Weighted Anderson clusters for a spin-½ Heisenberg strip with two sites, two triangles and three squares per cell

Each cell n ∈ ℤ has spins aₙ and bₙ of length ½ (ħ = 1), and

H = Σₙ [−aₙ·bₙ − bₙ·aₙ₊₁ − aₙ·bₙ₊₁ − bₙ·aₙ₊₂ + 1.5 aₙ·aₙ₊₂].

Bound the ground-state energy per cell, e, by sharing each coupling among its copies in a finite cluster, equally and then optimally.

Gaps come from the printed, rounded bounds.

If the translates of K add up to H, then e is at least K's lowest level. All bounds are verified and rounded outwards. On the consecutive sites a₁, b₁, a₂, b₂, a₃ (written a₁…a₃), equal shares give

K = −(1/2) (a₁·b₁ + a₂·b₂ + b₁·a₂ + b₂·a₃) − a₁·b₂ − b₁·a₃ + (3/2) a₁·a₃.

For total spin 3/2, with a₁ + b₁, a₁ + b₁ + a₂ and a₁ + b₁ + a₂ + b₂ of lengths (0, ½, 1), (1, ½, 1), (1, 3/2, 1) or (1, 3/2, 2), the matrix is [[1/8, −√3/4, √6/16, −5√10/16], [−√3/4, −1/24, −√2/48, −√30/48], [√6/16, −√2/48, 13/24, −√15/12], [−5√10/16, −√30/48, −√15/12, −5/8]]. The sectors of K begin at −1.187 for total spin ½ (5 multiplets), −(4 + √53)/8 ≈ −1.41001 for 3/2 (4) and −0.625 for 5/2 (1). So e ≥ −1.411.

The lowest multiplet has ⟨a₁·b₁⟩ = −0.07 and ⟨a₂·b₂⟩ = 0.25; ⟨b₁·a₂⟩ = 0.25 and ⟨b₂·a₃⟩ = −0.07. To first order, moving part of a negative coupling to a copy with a lower mean raises the level. Optimizing and rounding gives

K = −a₁·b₁ − b₂·a₃ − a₁·b₂ − b₁·a₃ + 1.5 a₁·a₃.

For total spin 3/2, with a₁ + b₁, a₁ + b₁ + a₂ and a₁ + b₁ + a₂ + b₂ of lengths (0, ½, 1), (1, ½, 1), (1, 3/2, 1) or (1, 3/2, 2), the matrix is [[1/2, −√3/8, √6/16, −5√10/16], [−√3/8, −7/12, 7√2/48, −√30/48], [√6/16, 7√2/48, 19/48, −7√15/48], [−5√10/16, −√30/48, −7√15/48, −5/16]]. The sectors of K begin at −1.125 for total spin ½, −1.125 for 3/2 and −0.625 for 5/2. So e ≥ −1.125. These shares leave a₂ out altogether.

Matrix-product states of bond dimension χ give e ≤ −0.775 (χ = 2), −0.847 (χ = 4), −0.868 (χ = 8), −0.873 (χ = 16) and −0.876 (χ = 32 to 48). For 11 of the 19 clusters tried, picked by their results, the table has the lower bound with equal shares, that level's total spin, and the bound with optimized shares. A gap is the distance to −0.876 as a fraction of |e| ≈ 0.876.

cluster | spins | states | equal shares | total spin | gap | optimized | gap | time
a₁…a₃ | 5 | 32 | −1.411 | 3/2 | 61% | −1.125 | 28% | 0.03 s
a₁…b₃ | 6 | 64 | −1.524 | 2 | 74% | −1.125 | 28% | 0.03 s
a₁…a₄ | 7 | 128 | −1.220 | ½ | 39% | −1.125 | 28% | 0.04 s
a₁…b₄ | 8 | 256 | −1.261 | 2 | 44% | −1.125 | 28% | 0.1 s
a₁…a₅ | 9 | 512 | −1.064 | 5/2 | 21% | −0.975 | 11% | 0.6 s
a₁…b₅ | 10 | 1024 | −1.116 | 2 | 27% | −0.975 | 11% | 1 s
a₁…a₆ | 11 | 2048 | −1.030 | 7/2 | 18% | −0.973 | 11% | 8 s
b₁…b₆ | 11 | 2048 | −1.130 | 5/2 | 29% | −0.975 | 11% | 9 s
a₁…b₆ | 12 | 4096 | −1.072 | 4 | 22% | −0.973 | 11% | 9 s
a₁…a₇ | 13 | 8192 | −0.997 | 7/2 | 14% | −0.926 | 5.7% | 15 s
a₁…b₇ | 14 | 16384 | −1.026 | 4 | 17% | −0.926 (unconverged) | 5.7% | 31 s

So −0.926 ≤ e ≤ −0.876. The lower bound comes from the row a₁…a₇, by a separate certificate that is not printed. Optimized, a₁…a₅ already beats the −0.997 of 13 spins with equal shares. On a₁…a₅ optimizing gains 0.089. With the rest kept equal, reweighting aₙ·bₙ, bₙ·aₙ₊₁, aₙ·bₙ₊₁ and bₙ·aₙ₊₂ alone recovers over 99.9% of the unrounded gain; aₙ·aₙ₊₂ alone, 10% (separate gains need not add up).

On a₁…a₇, the rounded shares below, listed from left to right, prove e ≥ −0.929. This cluster's −0.926 in the table above uses the shares before rounding. At the optimum, some state of the lowest level gives all copies of a term one mean. The means are uncertified.

term | copies' means at equal shares | new shares | common mean at the optimum | trial state
aₙ·bₙ | −0.003, 0.10, 0.11, 0.005, 0.02, 0.21 | −0.19, −0.11, −0.32, −0.02, −0.36, 0 | 0.085 | 0.098
bₙ·aₙ₊₁ | 0.21, 0.02, 0.005, 0.11, 0.10, −0.003 | 0, −0.36, −0.02, −0.32, −0.11, −0.19 | 0.085 | 0.098
aₙ·bₙ₊₁ | 0.05, 0.13, 0.14, 0.04, 0.06 | −0.28, −0.01, −0.32, −0.11, −0.28 | 0.082 | 0.093
bₙ·aₙ₊₂ | 0.06, 0.04, 0.14, 0.13, 0.05 | −0.28, −0.11, −0.32, −0.02, −0.27 | 0.082 | 0.093
aₙ·aₙ₊₂ | −0.61, −0.44, −0.18, −0.44, −0.61 | 0.39, 0.06, 0.6, 0.06, 0.39 | −0.394 | −0.331

Periodic rings have the uncertified energies per cell −0.8043 for 6 cells (above [−0.926, −0.876]), −0.8609 for 7 (above) and −0.8867 for 8 (inside).

With coupling J on aₙ·aₙ₊₂, the cluster a₁…a₃ has these rounded best shares. The upper bounds use χ ≤ 16.

J | equal-share bound | shares of aₙ·bₙ | bₙ·aₙ₊₁ | e ≥ | e ≤
0.375 | −0.90625 | −0.5, −0.5 | −0.5, −0.5 | −0.90625 | −0.906249
0.75 | −0.872 | −0.5, −0.5 | 0, −1 | −0.8125 | −0.812499
2.25 | −1.963 | −1, 0 | 0, −1 | −1.6875 | −1.143
3 | −2.520 | −1, 0 | 0, −1 | −2.25 | −1.440